OH⁸⁺ at a bond length of 1, lowest π state: finding a lower bound with a short, complete proof

An electron moves around two fixed nuclei on the z axis: A, of charge 8, at z = −0.5, and B, of charge 1, at z = 0.5. Its distances are a from A and b from B. E is the lowest level with angular momentum 1 about the z axis. In atomic units, without the constant Coulomb energy between A and B,
  H = −∇²/2 + V, with V = −8/a − 1/b.
A large variational calculation gives a computed E, which guides the searches but is not used in the proofs. The task is to prove a lower bound without a basis set, and to find an upper bound.

The configurations are |a − b| ≤ 1 ≤ a + b. Let c = (a² + b² − 1)/(2ab), the cosine of the angle between the directions to A and B. The lowest state is unique and has no nodes beyond those that its symmetry forces, so it is χ times a function of a and b, where χ = x + iy. As ∇²χ = 0, ∇²(χf) = χΔf, where Δf = ∇²f + 2∇χ·∇f/χ. Then
  |∇a|² = 1, |∇b|² = 1, ∇a·∇b = c, Δa = 4/a, Δb = 4/b.

The local energy of φ = χ exp(−S) is
  W = Hφ/φ = V + ΔS/2 − |∇S|²/2.
For any state ψ of this form, integration by parts gives ⟨ψ|H − W|ψ⟩ = ∫|∇ψ − ψ∇φ/φ|²/2 ≥ 0, so E ≥ inf W (Barta's inequality). Here S must be finite inside the region. It may have cusps, but no kink across a surface, which would add a delta function to W. To be checked by hand, the proof must be short, so allow at most 20 terms in the numerator of W minus a constant, as one fraction in a and b. Limits are for ε → 0⁺. Proved bounds are rounded outwards, the window comes from the printed bounds, and its percentage is rounded up.

A beam search adds simple terms to S one at a time, within that limit, with constants sized from the variational calculation. At each step it keeps up to three forms of S, judged by their gap to the computed E and the length of the numerator, and in all it tries about 16. The steps below retrace the winning form, and show in hindsight that all but the last fall short of the final bound. Each new term is compared with others that are picked afterwards, from those that do clearly worse, or from the best few of those that are too long for the search.

Start with S = αa + βb, for which
  W = 2(α − 4)/a + (2β − 1)/b − α²/2 − β²/2 − αβc.
A search over simple configurations finds a few that bound inf W from above.
  At a = 1 + ε, b = ε (at B), εW tends to C₁ = 2β − 1, which must not be negative.
  At a = 0.5, b = 1.5 (on the axis, on the side of A), W is W₁ = −α²/2 − αβ − β²/2 + 4α + 4β/3 − 50/3.
So inf W ≤ W₁ + 4C₁/3 = −α²/2 − αβ − β²/2 + 4α + 4β − 18 = −10 − (α + β − 4)²/2. Whatever the coefficients, that is at most −10.

Some candidates for a term γf, with all the coefficients optimized (computed):
  f | terms in the numerator | best γ | inf W
  ab/(a + b) | 20 | 0.77 | −9.16
  (a − b)² | 15 | −0.11 | −9.03
  1/(a² + b²) | 46 | no gain (meaning under about 1% of what is left to gain)
  ln(1 + ab) | 20 | 0.52 | −9.32
The winning form has f = (a − b)², for which Δf = 20 − 8a/b − 8b/a − 4c, so that S = αa + βb + γ(a − b)².
The optimum has α ≈ 3.85, β ≈ 0.295 and γ ≈ −0.112. To leave room to round the coefficients, aim for E ≥ −9.04.

Round the coefficients to fractions one at a time, optimizing the rest again. Repeat with larger denominators, and keep the shortest proof found. With S = 96a/25 + 3b/10 − 11(a − b)²/100,
  ∂S/∂a = 96/25 − 11(a − b)/50
  ∂S/∂b = 3/10 + 11(a − b)/50
  ΔS = 384/(25a) + 6/(5b) − 11/5 + 22a/(25b) + 22b/(25a) + 11c/25
Multiply W + 9.04 by D = 5000ab, which is positive, one part at a time:
  D(V + 9.04) = −5000a − 40000b + 45200ab
  DΔS/2 = −550 + 3000a + 38400b + 2750a² − 5500ab + 2750b²
  D|∇S|²/2 = ab(192 − 11a + 11b)² + (15 + 11a − 11b)(192 − 11a + 11b)(−1 + a² + b²) + ab(15 + 11a − 11b)²
    = −2880 − 1947a + 1947b + 3001a² + 36847ab + 3001b² + 1947a³ − 5841a²b + 5841ab² − 1947b³ − 121a⁴ + 484a³b − 726a²b² + 484ab³ − 121b⁴
  N = D(W + 9.04) = 2330 − 53a − 3547b − 251a² + 2853ab − 251b² − 1947a³ + 5841a²b − 5841ab² + 1947b³ + 121a⁴ − 484a³b + 726a²b² − 484ab³ + 121b⁴
Put a = v + w and b = 1 − v + w, with 0 ≤ v ≤ 1 and w ≥ 0. Then
  N = 600 − 5801v − 1249w + 22913v² + 2351w² − 19448v³ + 1936v⁴
    Its terms come closest to cancelling near v = 1, w = 0.27, so try simple squares, including some that are small there, and choose among them by linear programming:
    = 41(1 − v)(3 − 19v)² + 166(1 − 6v)²(1 − v)²/3 + 50(1 − 4w)² + 31(2 − 7w)² + 56v²(1 − v²) + 5/3 + 50v/3 + 19w + 20v²/3 + 32w² + v³
In the final forms, every term is a product of squares and of factors that are nonnegative in the allowed ranges, so W ≥ −9.04 everywhere, and E ≥ −9.04.

For an upper bound, try ψ = χP exp(−S), with S = α(a + b) and P a polynomial. With the parameters optimized (computed), a constant polynomial gives −6.749. Add up to three more terms, one at a time, for as long as each closes at least 5% of the gap to the computed E and leaves the working short.
For the first of them, 13 candidates are tried. The best, and a few of those that do clearly worse, would give:
  (a − b)²: −6.790
  b⁴: −8.809
  b³: −8.685
  (a + b)²: −6.750
Keep b⁴.
The other 12 are tried for the next term, and are listed in the same way:
  b³: −8.809
  b²: −8.813
  a: −8.832
  a²: −8.825
Keep a.
The other 11 are tried for the next term, and are listed in the same way:
  (a − b)⁴: −8.834
  a²: −8.836
  (a − b)³: −8.838
  (a − b)²: −8.833
  b²: −8.833
Keep (a − b)³.

Take S = 25(a + b)/7 and P = 2 + 8b⁴ − a − (a − b)³. By the variational principle E ≤ ⟨WP² + |∇P|²/2⟩/⟨P²⟩, where ⟨X⟩ is the mean of X with weight |χ|² exp(−2S). Here
  W = V + ΔS/2 − |∇S|²/2 = −6/(7a) + 43/(7b) − 625(1 + c)/49
  P² = 4 − 4a + a² − 4a³ + 12a²b − 12ab² + 4b³ + 2a⁴ − 6a³b + 6a²b² − 2ab³ + 32b⁴ − 16ab⁴ + a⁶ − 6a⁵b + 15a⁴b² − 20a³b³ + 15a²b⁴ − 6ab⁵ + b⁶ − 16a³b⁴ + 48a²b⁵ − 48ab⁶ + 16b⁷ + 64b⁸
  |∇P|²/2 = 1/2 + 3a²(1 − c) + 6ab(c − 1) + 3b²(1 − c) + 9a⁴(1 − c) + 36a³b(c − 1) + 54a²b²(1 − c) + 36ab³(c − 1) + 9b⁴(1 − c) − 32b³c + 96a²b³(1 − c) + 192ab⁴(c − 1) + 96b⁵(1 − c) + 512b⁶
Put a = 0.5(λ + μ) and b = 0.5(λ − μ). The volume element times |χ|² is proportional to (1 − μ²)(λ² − 1)(λ² − μ²), with μ from −1 to 1 and λ from 1 to ∞. Every integrand is then a polynomial times exp(−kλ), and the integrals Aₙ of λⁿ exp(−kλ) obey Aₙ = A₀ + nAₙ₋₁/k.
With the exact means, ⟨P²⟩ ≈ 44.200 and ⟨WP² + |∇P|²/2⟩ ≈ −390.59, which proves E ≤ −8.836.

Together, −9.04 ≤ E ≤ −8.836, a window of 0.204. The continuum for this symmetry starts at 0, so the state is bound, and the window is at most 2.4% of its binding energy.